The magnetization curve of the spin-(½, 1) Heisenberg chain with single-ion anisotropy

Each cell n ∈ ℤ has spins aₙ and bₙ of lengths ½ and 1 (ħ = 1), and

H = H₀ − h Sᶻ_total, with H₀ = Σₙ [aₙ·bₙ + bₙ·aₙ₊₁ − 0.5 (bᶻₙ)²].

Bound M, the ground state's Sᶻ per cell, for h ≥ 0.

Bounds on energies, M and h are rounded outwards (lower ones down, upper ones up). Widths come from the printed bounds.

Let e(h) be the ground-state energy per cell. At h = 1.5, the translates of

K = 0.395 a₁·b₁ + 0.605 a₂·b₂ + 0.605 b₁·a₂ + 0.395 b₂·a₃ − 0.25 (bᶻ₁)² − 0.25 (bᶻ₂)² − 0.41 aᶻ₁ − 0.68 aᶻ₂ − 0.41 aᶻ₃ − 0.75 bᶻ₁ − 0.75 bᶻ₂

add up to H. The lowest sectors of K begin at −2.6381 for total Sᶻ = ½ (18 states), −2.6373 for 3/2 (12), −2.577 for 5/2 (5) and −1.75 for 7/2 (1). So e(1.5) ≥ −2.6381.

Below, L ≤ e comes in the same way from clusters of up to nine spins, with optimized weights. These are separate certificates, which are not printed, and L(1.5) = −2.63281 improves on the bound from K. A matrix-product state with ⟨H₀⟩ ≤ ε and magnetization m (both rounded safely) gives e ≤ U = ε − hm, rounded up. Reversing all spins shows that M ≥ 0 for h > 0. A ground state at h is a trial state at h′, so (h′ − h)M ≤ U(h) − L(h′), and the best h′ on each side gives the last column. A cluster certificate proves M = 1.5 for h > 2.851.

h | ε | m | U | L | proved M
0 | −1.8818 | 0.5 | −1.8818 | −1.8842 | within ±0.51
0.25 | −1.88184 | 0.5 | −2.00684 | −2.0073 | 0.490 to 0.501
0.5 | −1.88184 | 0.5 | −2.13184 | −2.13226 | 0.4981 to 0.5008
0.75 | −1.88184 | 0.5 | −2.25684 | −2.25728 | 0.4990 to 0.5012
1 | −1.88184 | 0.5 | −2.38184 | −2.38228 | 0.4993 to 0.5020
1.25 | −1.88184 | 0.5 | −2.50684 | −2.50742 | 0.4995 to 0.5039
1.5 | −1.88184 | 0.5 | −2.63184 | −2.63281 | 0.4996 to 0.5095
1.75 | −1.8818 | 0.5 | −2.7568 | −2.7592 | 0.49 to 0.65
2 | −1.4313 | 0.739 | −2.9093 | −2.9184 | 0.60 to 0.87
2.25 | −1.1006 | 0.8949 | −3.1141 | −3.126 | 0.78 to 1.01
2.5 | −0.7411 | 1.0461 | −3.3563 | −3.3658 | 0.92 to 1.17
2.75 | −0.191 | 1.2547 | −3.6414 | −3.6464 | 1.10 to 1.44
3 | 0.5 | 1.5 | −4 | −4 | 1.5

The trial energy −1.88184 − 0.5h exceeds L(0.25) by at most 0.00046 and L(1.5) by at most 0.00097, so 0.5 − 0.00046/(h − 0.25) ≤ M ≤ 0.5 + 0.00097/(1.5 − h) in between. For 0.4375 ≤ h ≤ 1.3125, this keeps M within 0.4975 to 0.5052, where 1/2 is 1/3 of saturation. The trial state at h = 0.25 has, averaged over n, ⟨aᶻₙ⟩ = −0.344, ⟨bᶻₙ⟩ = 0.844, ⟨aₙ·bₙ⟩ = −0.722, ⟨bₙ·aₙ₊₁⟩ = −0.722 and ⟨(bᶻₙ)²⟩ = 0.876.

At h = 1, the rows 0.25 and 1.5 give (−2.0073 + 2.38184)/0.75 ≤ M ≤ (−2.38184 + 2.63281)/0.5. That interval depends on the cluster (a run of sites in the order a₁, b₁, a₂, …) as follows. The row a₁…a₃ beats the −2.6381 of K on the same cluster, because K has simple weights in place of the optimal ones.

best of up to three clusters of each length, by the sum of both L | L(0.25) | L(1.5) | M(1) | width, as a part of saturation | time
b₁a₂b₂ | −2.101 | −2.869 | 0.37 to 0.98 | 41% | 0.04 s
a₁…b₂ | −2.035 | −2.661 | 0.462 to 0.559 | 6.5% | 0.1 s
a₁…a₃ | −2.016 | −2.638 | 0.487 to 0.513 | 1.7% | 0.1 s
a₁…b₃ | −2.0111 | −2.6372 | 0.494 to 0.511 | 1.1% | 0.4 s
a₁…a₄ | −2.0086 | −2.6339 | 0.4976 to 0.5042 | 0.44% | 0.6 s
a₁…b₄ | −2.0079 | −2.6337 | 0.4985 to 0.5038 | 0.35% | 3 s
first table (up to 9 spins) | −2.0073 | −2.63281 | 0.4993 to 0.5020 | 0.18% | 2 s

The rounded table can't prove an exactly flat plateau, but it limits how wide one can be. A state of magnetization M has ⟨H₀⟩ ≥ L + hM for every row of the first table. To be a ground state it must lie at or below every trial energy, which is possible only between the fields listed here for chosen values of M.

M | ⟨H₀⟩ ≥ | lowest h | highest h
0 | −1.8842 | 0 | (−1.88184 + 1.8842)/0.5 ≤ 0.01
1/2 | −1.88226 | 0 | (−1.4313 + 1.88226)/(0.739 − 0.5) ≤ 1.89
1 | −0.8658 | (−0.8658 + 1.1006)/(1 − 0.8949) ≥ 2.23 | (−0.191 + 0.8658)/(1.2547 − 1) ≤ 2.65